Quantum bond vibrations in an acyclic C₁₄H₁₆ skeleton

In a Su–Schrieffer–Heeger model without Coulomb terms, 14 π electrons in all, each of spin ½, move on 14 carbon atoms, bonded along 1–2–3–4–5–6–7–8–9–10–11, 3–13–14, 5–12. The one-electron matrix h has −t on each of the 13 bonds, and each t is the coordinate of its own untruncated oscillator, with the potential (t − 1)²/κ and the quantum ω. In units of an unstrained bond's hopping, κ = 0.4 and ω = 0.2. Enclose the ground energy E, counted from the free oscillators' zero-point energy.

Bounds are rounded outwards (lower ones down, upper ones up), and both terms of a bond's energy are rounded so as to lower it. The tables' gaps come from the printed numbers.

At t = 1, det(x + h) = (x − 1)(x + 1)(x¹² − 12x¹⁰ + 52x⁸ − 98x⁶ + 75x⁴ − 17x² + 1). The occupied Hückel levels are −2.127, −1.843, −1.593, −1.104, −1.000, −0.479, −0.303, which before rounding give −16.899. A Lewis structure that doubles 1–2, 3–4, 5–12, 6–7, 8–9, 10–11, 13–14, at t = 1.4, gives E ≤ −7·2.4 = −16.8.

At any geometry the electrons' energy is at least −tr|X|, with X = h − μ, and tr|X| ≤ tr(A + XA⁻¹X)/2 for every matrix A > 0. That is quadratic in the t's, so H lies above a set of softened harmonic oscillators. For μ = 0 and a diagonal A, each atom adds −A/2. A bond gains −ct², with c the mean of 1/A on its two atoms, and its ground energy is −c/(1 − κc) + (ω/2)(√(1 − κc) − 1).
A = 1.8, as in McClelland's bound, gives E ≥ −14·0.9 − 13(0.7143 + 0.0119) = −22.0406. Better, take A = 1.4 on the four atoms with one bond, 1.8 on the eight atoms with two bonds and 2.2 on the two atoms with three bonds:
three bonds of type 1–2: c = 40/63, 1 − κc = 47/63, energy −0.8511 − 0.0137
one bond of type 1–3: c = 45/77, 1 − κc = 59/77, energy −0.7628 − 0.0125
four bonds of type 2–2: c = 5/9, 1 − κc = 7/9, energy −0.7143 − 0.0119
five bonds of type 2–3: c = 50/99, 1 − κc = 79/99, energy −0.633 − 0.0107
So E ≥ −(4·1.4 + 8·1.8 + 2·2.2)/2 − 3·0.8648 − 1·0.7753 − 4·0.7262 − 5·0.6437 = −21.693.

From above, relaxing the bonds to t = 1 + κp, with p the bond order, moves the levels to −2.62, −2.31, −1.99, −1.42, −1.37, −0.70, −0.48, at an elastic cost of 2.442. From the unrounded levels, that determinant gives E ≤ −19.304, and mixing in states with one phonon and one electron–hole pair gives E ≤ −19.349 (40 ms). The unrounded levels' HOMO–LUMO gap goes from 0.606 to 0.950. The tables give upper minus lower bound relative to the upper bound's gain over Hückel, here 2.450. The choice A = |X|, with μ at the Fermi level, makes the inequality exact at one geometry. At the relaxed one its diagonal is 1.25, 1.70, 1.91, 1.50, 2.02, 1.55, 1.64, 1.62, 1.58, 1.73, 1.22, 1.08, 1.70, 1.25. The first two rows are worked above, and each later bound is a separate certificate with a full matrix A.
A | E ≥ | gap
a number | −22.0406 | 110%
by number of bonds | −21.693 | 96%
|X| with every t ≈ 1.26 | −19.718 | 15%
|X| at the relaxed geometry | −19.551 | 8.2%
optimized (10 ms) | −19.546 | 8.0%

At the relaxed geometry the comparison potential touches the true one and is convex, so for classical nuclei that geometry is the global minimum (to 10⁻⁶ in energy). The optimized A leaves frequencies of 0.72, 0.74, 0.76, 0.77, 0.78, 0.80, 0.81, 0.83, 0.87, 0.87, 0.89, 0.89, 0.90 times ω. Against the determinant it loses 0.242, 1.9% of that in the potential's minimum and 98.1% in zero-point energy, while the phonon admixture gains 0.045. Uncertified:
bonds | Hückel p | relaxed t | mean t in the lower bound
1–2, 13–14 | 0.89 | 1.37 | 1.36
2–3, 3–13 | 0.43 | 1.15 | 1.16
3–4 | 0.72 | 1.31 | 1.30
4–5 | 0.46 | 1.17 | 1.17
5–6 | 0.44 | 1.16 | 1.16
5–12 | 0.76 | 1.32 | 1.32
6–7 | 0.78 | 1.33 | 1.32
7–8 | 0.52 | 1.19 | 1.19
8–9 | 0.76 | 1.32 | 1.31
9–10 | 0.49 | 1.17 | 1.18
10–11 | 0.86 | 1.36 | 1.35

one change | range of relaxed t | E ≥, relaxed A | E ≥, optimized A | E ≤ | gap
ω = 0.03 | as above | −19.342 | −19.342 | −19.311 | 1.3%
ω = 0.3 | as above | −19.674 | −19.664 | −19.369 | 12%
ω = 0.5 | as above | −19.920 | −19.893 | −19.404 | 20%
ω = 1 | as above | −20.536 | −20.438 | −19.474 | 37%
κ = 0.1 | 1.04 to 1.09 | −17.566 | −17.565 | −17.506 | 9.7%
κ = 0.2 | 1.08 to 1.18 | −18.229 | −18.227 | −18.117 | 9.0%
κ = 0.3 | 1.12 to 1.27 | −18.891 | −18.888 | −18.732 | 8.5%
κ = 1.2 | 1.37 to 2.14 | −24.834 | −24.825 | −24.406 | 5.6%
κ = 1.5 | 1.43 to 2.43 | −26.831 | −26.822 | −26.351 | 5.0%